Testing seven moments of four fermion modes

The c are fermion operators, and n = c†c. Does any state have these means?
  (a) ⟨n₂⟩ = 0.6, ⟨n₄⟩ = 0.4, ⟨n₁n₄⟩ = 0, ⟨n₂n₃⟩ = 0.2, ⟨n₂n₄⟩ = 0.3, ⟨n₄c†₁c₂⟩ = 0.2, ⟨c†₁c†₂c₄c₃⟩ = −0.2
  (b) ⟨n₂⟩ = 0.15, ⟨n₄⟩ = 0.7, ⟨n₁n₄⟩ = 0.2, ⟨n₂n₃⟩ = 0.05, ⟨n₂n₄⟩ = 0.05, ⟨n₄c†₁c₂⟩ = −0.1, ⟨c†₁c†₂c₄c₃⟩ = 0.15
  (c) ⟨n₂⟩ = 0.16, ⟨n₄⟩ = 0.5, ⟨n₁n₄⟩ = 0.06, ⟨n₂n₃⟩ = 0, ⟨n₂n₄⟩ = 0.1, ⟨n₄c†₁c₂⟩ = 0.4, ⟨c†₁c†₂c₄c₃⟩ = 0.18
  (d) ⟨n₂⟩ = 0.82, ⟨n₄⟩ = 0.58, ⟨n₁n₄⟩ = 0.38, ⟨n₂n₃⟩ = 0.12, ⟨n₂n₄⟩ = 0.42, ⟨n₄c†₁c₂⟩ = −0.16, ⟨c†₁c†₂c₄c₃⟩ = −0.32

(a) For A = x₁·c†₁c₄ + x₂·c†₂c₄ + x₃·c†₃c₂ with real x, every state has ⟨A†A⟩ = xᵀMx ≥ 0 (the G condition). Here Mᵢⱼ is the real part of ⟨Oᵢ†Oⱼ⟩, for the operators O in A. The given means are real, so the adjoint of each operator has the same mean:
  M₁₁ = ⟨n₄⟩ − ⟨n₁n₄⟩; M₁₂ = −⟨n₄c†₁c₂⟩; M₁₃ = −⟨c†₁c†₂c₄c₃⟩
  M₂₂ = ⟨n₄⟩ − ⟨n₂n₄⟩; M₂₃ = 0
  M₃₃ = ⟨n₂⟩ − ⟨n₂n₃⟩
With the given numbers, M = [[0.4, −0.2, 0.2], [−0.2, 0.1, 0], [0.2, 0, 0.4]]. No principal 2 × 2 minor is negative. Completing squares,
  10xᵀMx = (−2x₁ + x₂)² + (x₁ + 2x₃)² − x₁².

The squared forms are independent, so a negative coefficient makes xᵀMx negative for some x, and no state has these means. For example, A = 2c†₁c₄ + 3c†₂c₄ − c†₃c₂ demands ⟨n₂⟩ + 13⟨n₄⟩ − 4⟨n₁n₄⟩ − ⟨n₂n₃⟩ − 9⟨n₂n₄⟩ − 12⟨n₄c†₁c₂⟩ + 4⟨c†₁c†₂c₄c₃⟩ ≥ 0, but 0.6 + 13·0.4 − 0.2 − 9·0.3 − 12·0.2 + 4·(−0.2) = −0.3.

(b) With the given numbers, M = [[0.5, 0.1, −0.15], [0.1, 0.65, 0], [−0.15, 0, 0.1]]. Completing squares,
  20xᵀMx = (1/2)(−3x₁ + 2x₃)² + (1/22)(11x₁ + 4x₂)² + (135/11)x₂².

No square has a negative coefficient, which proves nothing by itself. But the means are those of |1100⟩ − 2|1010⟩ − 2|1001⟩ + |0110⟩ + |0101⟩ + 3|0011⟩ (created in the order of the modes), of squared norm 20.

(c) With the given numbers, M = [[0.44, −0.4, −0.18], [−0.4, 0.4, 0], [−0.18, 0, 0.16]]. Completing squares,
  50xᵀMx = 20(−x₁ + x₂)² + (1/2)(2x₁ − 9x₃)² − (65/2)x₃².

No state has these means: A = c†₁c₄ + c†₂c₄ + c†₃c₂ demands ⟨n₂⟩ + 2⟨n₄⟩ − ⟨n₁n₄⟩ − ⟨n₂n₃⟩ − ⟨n₂n₄⟩ − 2⟨n₄c†₁c₂⟩ − 2⟨c†₁c†₂c₄c₃⟩ ≥ 0, but 0.16 + 2·0.5 − 0.06 − 0.1 − 2·0.4 − 2·0.18 = −0.16.

(d) With the given numbers, M = [[0.2, 0.16, 0.32], [0.16, 0.16, 0], [0.32, 0, 0.7]]. Completing squares,
  50xᵀMx = 8(x₁ + x₂)² + 2(x₁ + 8x₃)² − 93x₃².

No state has these means: A = 2c†₁c₄ − c†₂c₄ − c†₃c₂ demands ⟨n₂⟩ + 5⟨n₄⟩ − 4⟨n₁n₄⟩ − ⟨n₂n₃⟩ − ⟨n₂n₄⟩ + 4⟨n₄c†₁c₂⟩ + 4⟨c†₁c†₂c₄c₃⟩ ≥ 0, but 0.82 + 5·0.58 − 4·0.38 − 0.12 − 0.42 + 4·(−0.16) + 4·(−0.32) = −0.26.